Density-matrix conditions for a C₉H₇ anion with one triangle and one pentagon in the Pariser–Parr–Pople model

The neutral parent is C₉H₇, with the SMILES [CH2]C(=C)C1=C2C=CC=C21. Its nine carbons, numbered in that order, have one π orbital each, and the 10 bonds are 1–2–3, 4–5–6–7–8–9, 2–4, 4–9 and 5–9. The Hamiltonian is H = −t Σ hᵢⱼ + U Σ nᵢ↑nᵢ↓ + Σ Vᵢⱼ(nᵢ − 1)(nⱼ − 1), where hᵢⱼ = Σσ (c†ᵢσ cⱼσ + h.c.) hops along a bond. Here t = 2.4 eV and U = 11.13 eV. The geometry is idealized as flat, with bonds of 1.4 Å, regular rings, radial bonds from the rings and 120° angles in the chains; 1–2–4–5 is trans. The last sum has each pair of atoms once. At r Å apart, Vᵢⱼ is the Mataga–Nishimoto form U/(1 + Ur/14.4) rounded to 0.01 eV, which at the shortest distances gives 5.35 eV at 1.40 Å, 4.05 eV at 2.265 Å and 3.87 eV at 2.425 Å.

We bound E₀, the lowest energy of this finite lattice model with 10 π electrons and any spin, by minimizing ⟨H⟩ under conditions that every two-electron density matrix obeys. The dual solutions are verified in interval arithmetic.

Bounds are rounded outwards (lower ones down, upper ones up). Gaps, gains and their percentages come from the printed numbers.

The Hückel levels are −6.148, −3.883, −2.400, −1.483, 0, 1.483, 3.748, 3.883 and 4.800 eV, so 10 free electrons close a shell below a gap of 1.483 eV. The best determinant found, with Sᶻ = 1, gives E₀ ≤ −6.854 eV and a Lanczos vector of spin 0 over 15,876 determinants gives E₀ ≤ −8.197 eV, a correlation energy of 1.343 eV.

Averaged over spin rotations and the symmetry (1↔3, 5↔9, 6↔8), the one- and two-electron density matrices have 918 distinct entries, which fix ⟨H⟩ and are tied by ⟨Σnᵢ⟩ = 10 and ⟨c†c(Σnᵢ − 10)⟩ = 0. Condition D asks for ⟨A†A⟩ ≥ 0 for every combination A of products cc, which gives blocks of 45 singlet and 36 triplet pairs. Alone, it lets all 45 electron pairs take the ground state of two electrons with the one-body terms divided by 9, after the products of charges are expanded. That energy is at least −4.9208 eV for a singlet and −4.9201 eV for a triplet, so E₀ ≥ 135.71 + 45×(−4.9208) = −85.7260 eV. This puts 5.37 electrons in one orbital.

Q does the same for c†c†, and G for c†c less a constant, with 81 charge and 81 spin operators. T1 and T2 ask for ⟨A†A + AA†⟩ ≥ 0 with A made of ccc or of c†cc, in which three-electron terms cancel. Here their terms lie on at most two atoms or on one of the 13 connected triples. Symmetry splits the blocks further.

conditions | largest block | seconds | E₀ ≥ | gap/correlation energy
DQ | 27 | 1.4 | −19.813 | 865%
DG | 45 | 3.6 | −9.746 | 115%
DQG | 45 | 4.2 | −8.959 | 57%
DQG + T1 | 52 | 5.1 | −8.701 | 38%
DQG + T2 terms within a bond | 45 | 4.2 | −8.959 | 57%
DQG + T2 terms on any two atoms | 123 | 5.9 | −8.860 | 49%
DQG + T1 + T2 | 162 | 12 | −8.545 | 26%

The optima found violate the missing conditions by these lowest eigenvalues, for A with a unit vector of coefficients over distinct products of spin orbitals.

optimum | Q (singlet, triplet) | G (charge, spin) | T1 (spin ½, 3/2) | T2 (spin ½, 3/2)
D | −4.0, −4.0 | −20, −21 | −3.9, −1.5 | −13, −13
DQ | imposed | −2.8, −2.1 | −0.50, −0.50 | −2.8, −1.6
DG | −0.13, −0.029 | imposed | −0.094, −0.0065 | −0.11, −0.025
DQG | imposed | imposed | −0.027, −0.013 | −0.023, −0.015
DQG + T1 | imposed | imposed | imposed | −0.0097, −0.011

A most violated T2 operator at the DQG optimum has 1%, 78% and 21% of its weight on one, two and three atoms. Of the 0.414 eV that T1 and T2 gain together, T1 alone brings 62% and T2 within bonds 0%. Taking one block out of DQG lowers its unrounded bound (in eV) by 8.751 for G's charge block, 0.621 for Q's singlets, 0.595 for G's spin block, 0.196 for D's singlets and 0.056 for Q's triplets, and by under 0.001 for D's triplets. Some of the uncertified optimal moments compare with the symmetry-averaged trial state's as follows.

moment | DQ | DQG | all five | trial state
⟨n₁⟩ | 1.001 | 1.160 | 1.168 | 1.278
⟨n₂⟩ | 1.006 | 1.108 | 1.108 | 1.161
⟨n₄⟩ | 1.063 | 1.019 | 0.999 | 0.842
⟨n₅⟩ | 1.256 | 1.050 | 1.054 | 1.032
⟨n₆⟩ | 1.167 | 1.168 | 1.167 | 1.149
⟨n₁↑n₁↓⟩ | 0.001 | 0.189 | 0.201 | 0.298
⟨n₂↑n₂↓⟩ | 0.006 | 0.236 | 0.248 | 0.294
⟨n₄↑n₄↓⟩ | 0.063 | 0.152 | 0.168 | 0.126
⟨n₅↑n₅↓⟩ | 0.257 | 0.185 | 0.204 | 0.206
⟨n₆↑n₆↓⟩ | 0.169 | 0.256 | 0.266 | 0.258
⟨h₁₂⟩ | 0.004 | 1.066 | 1.038 | 1.040
⟨h₂₄⟩ | 0.038 | 0.907 | 1.000 | 0.989
⟨h₄₅⟩ | 0.234 | 0.820 | 0.856 | 1.019
⟨h₅₆⟩ | 0.426 | 1.189 | 1.205 | 1.191
⟨h₅₉⟩ | 0.496 | 0.826 | 0.814 | 0.724
⟨S₁·S₂⟩ | 0.000 | −0.234 | −0.196 | −0.135
⟨S₂·S₄⟩ | 0.0002 | −0.166 | −0.165 | −0.136
⟨S₄·S₅⟩ | −0.003 | −0.123 | −0.107 | −0.149
⟨S₅·S₆⟩ | −0.014 | −0.246 | −0.235 | −0.220
natural occupation 4 | 1.001 | 1.898 | 1.912 | 1.927
natural occupation 5 | 1.000 | 1.296 | 1.322 | 1.704
natural occupation 6 | 1.000 | 0.745 | 0.698 | 0.312
natural occupation 7 | 0.997 | 0.114 | 0.098 | 0.077

As the electron number N varies, the first three rungs give these lower bounds.

N | best determinant | trial spin | E₀ ≤ | DQ | DG | DQG | last gap/correlation energy
7 | −15.860 | 1/2 | −17.363 | −24.479 | −17.996 | −17.858 | 33%
8 | −17.708 | 0 | −19.103 | −30.652 | −20.123 | −19.892 | 57%
9 | −15.235 | 1/2 | −16.983 | −30.837 | −17.672 | −17.505 | 30%
10 | −6.854 | 0 | −8.197 | −19.813 | −9.746 | −8.959 | 57%
11 | 6.296 | 1/2 | 4.821 | −1.630 | 3.257 | 4.380 | 30%